Casimir bounds for Fe₄ as a centred triangle

All 4 sites are Fe³⁺ (s = 5/2). H = Σ J Sᵢ·Sⱼ over 6 bonds (model values, cm⁻¹):
J = 20 on 1–2, 1–3, 1–4
J = 4 on 2–3, 2–4, 3–4
Bound E₀, the lowest of its 1296 energies, by splitting H into solvable pieces.

Bounds are rounded outwards (lower ones down, upper ones up). Gaps come from the printed bounds.

If H is a sum of pieces, E₀ is at least the sum of their lowest eigenvalues. S(A) sums the spins on the sites A, so S(A)² = Σ s(s+1) + 2Σ Sᵢ·Sⱼ. Two such spins of sizes a and b, coupled to c (written a ⊗ b → c), have S(A)·S(B) = [c(c+1) − a(a+1) − b(b+1)]/2. Images are under the 6 symmetries generated by (3 4) and (2 3).

Minimizing each bond, E₀ ≥ −3×20×(5/2)×(5/2 + 1) − 3×4×(5/2)×(5/2 + 1) = −630. That would need S₁·S(2,3,4) = −3×8.75 = −26.25, below its minimum −21.25.

A star is a site with some of its neighbours. A linear program shares the couplings among stars:
  18 S₁·S(2,3,4) ≥ −18×(5/2)×(15/2 + 1) = −382.5
  2 S₂·S(1,3,4) ≥ −2×(5/2)×(15/2 + 1) = −42.5; likewise S₃·S(1,2,4) and S₄·S(1,2,3)
Pairs in several pieces get their full J: 18 + 2 = 20 on 1–2; 2×2 = 4 on 2–3 (and pairs equivalent by symmetry). So E₀ ≥ −382.5 − 3×42.5 = −510. No weights do better: ⟨Sᵢ·Sⱼ⟩ = −85/12 on 1–2, 1–3, 1–4, 2–3, 2–4, 3–4 obeys all such inequalities at this energy. But it makes S(1,2,3,4)² = 35 + 2×(−6×85/12) = −50, below its minimum 0.

Adding triangles and tetrahedra:
  12 S₁·S(2,3,4) ≥ −12×(5/2)×(15/2 + 1) = −255
  2 S(1,2,3)² ≥ 2×(1/2)×(3/2) = 1.5; likewise S(1,2,4)² and S(1,3,4)²
Pairs in several pieces get their full J: 12 + 2×4 = 20 on 1–2 (and pairs equivalent by symmetry). Subtract the squares' s(s+1) terms, 18×8.75 = 157.5. So E₀ ≥ −255 + 3×1.5 − 157.5 = −408. Bicliques such as S(1,2)·S(3,4) gain nothing.

S(A)², S(B)² and S(A)·S(B) commute, so mixed pieces are solvable too, bonded or not:
  20 S₁·S(2,3,4) + 2 S(2,3,4)² is least at 5/2 ⊗ 15/2 → 5: 20×(−21.25) + 2×63.75 = −297.5
Subtract the squares' s(s+1) terms, 6×8.75 = 52.5. So E₀ ≥ −297.5 − 52.5 = −350.

Any state's mean energy bounds E₀ from above. A collinear state with 2, 3, 4 down frustrates 2–3, 2–4, 3–4 and gives −3×125 + 3×25 = −300. In a coupled state Sᵢ acts as gᵢS(A) (projection theorem), with g = 1 at first. Joining A to B adds the energy K times the product S(A)·S(B), where K = Σ J gᵢgⱼ over the bonds between them:
  Align S(2,3,4) to 15/2: g = 1/3, inner bonds 3×4×6.25 = 75.
  S₁ with S(2,3,4), 5/2 ⊗ 15/2 → 5: product (30 − 8.75 − 63.75)/2 = −21.25, K = 3×20×(1/3) = 20, energy −425.
So E₀ ≤ 75 − 425 = −350, with S = 5.

method | certified E₀ | relative gap to −350.00
6 bonds | ≥ −630.00 | 80%
+ 16 stars | ≥ −510.00 | 46%
+ 5 triangles and tetrahedra | ≥ −408.00 | 17%
+ 3 bicliques | ≥ −408.00 | 17%
1 piece as above | ≥ −350.00 | 0
SDP, ⟨O†O⟩ ≥ 0 for O linear in the spins (2 moments, <0.1 s) | ≥ −420.01 | 20%
SDP, O quadratic (8 moments, <0.1 s) | ≥ −350.001 | <0.001%
collinear | ≤ −300.00 | 14%
coupled | ≤ −350.00 | 0

The bounds meet: E₀ = −350 cm⁻¹ exactly, and the coupled state minimizes every piece of the last split at once.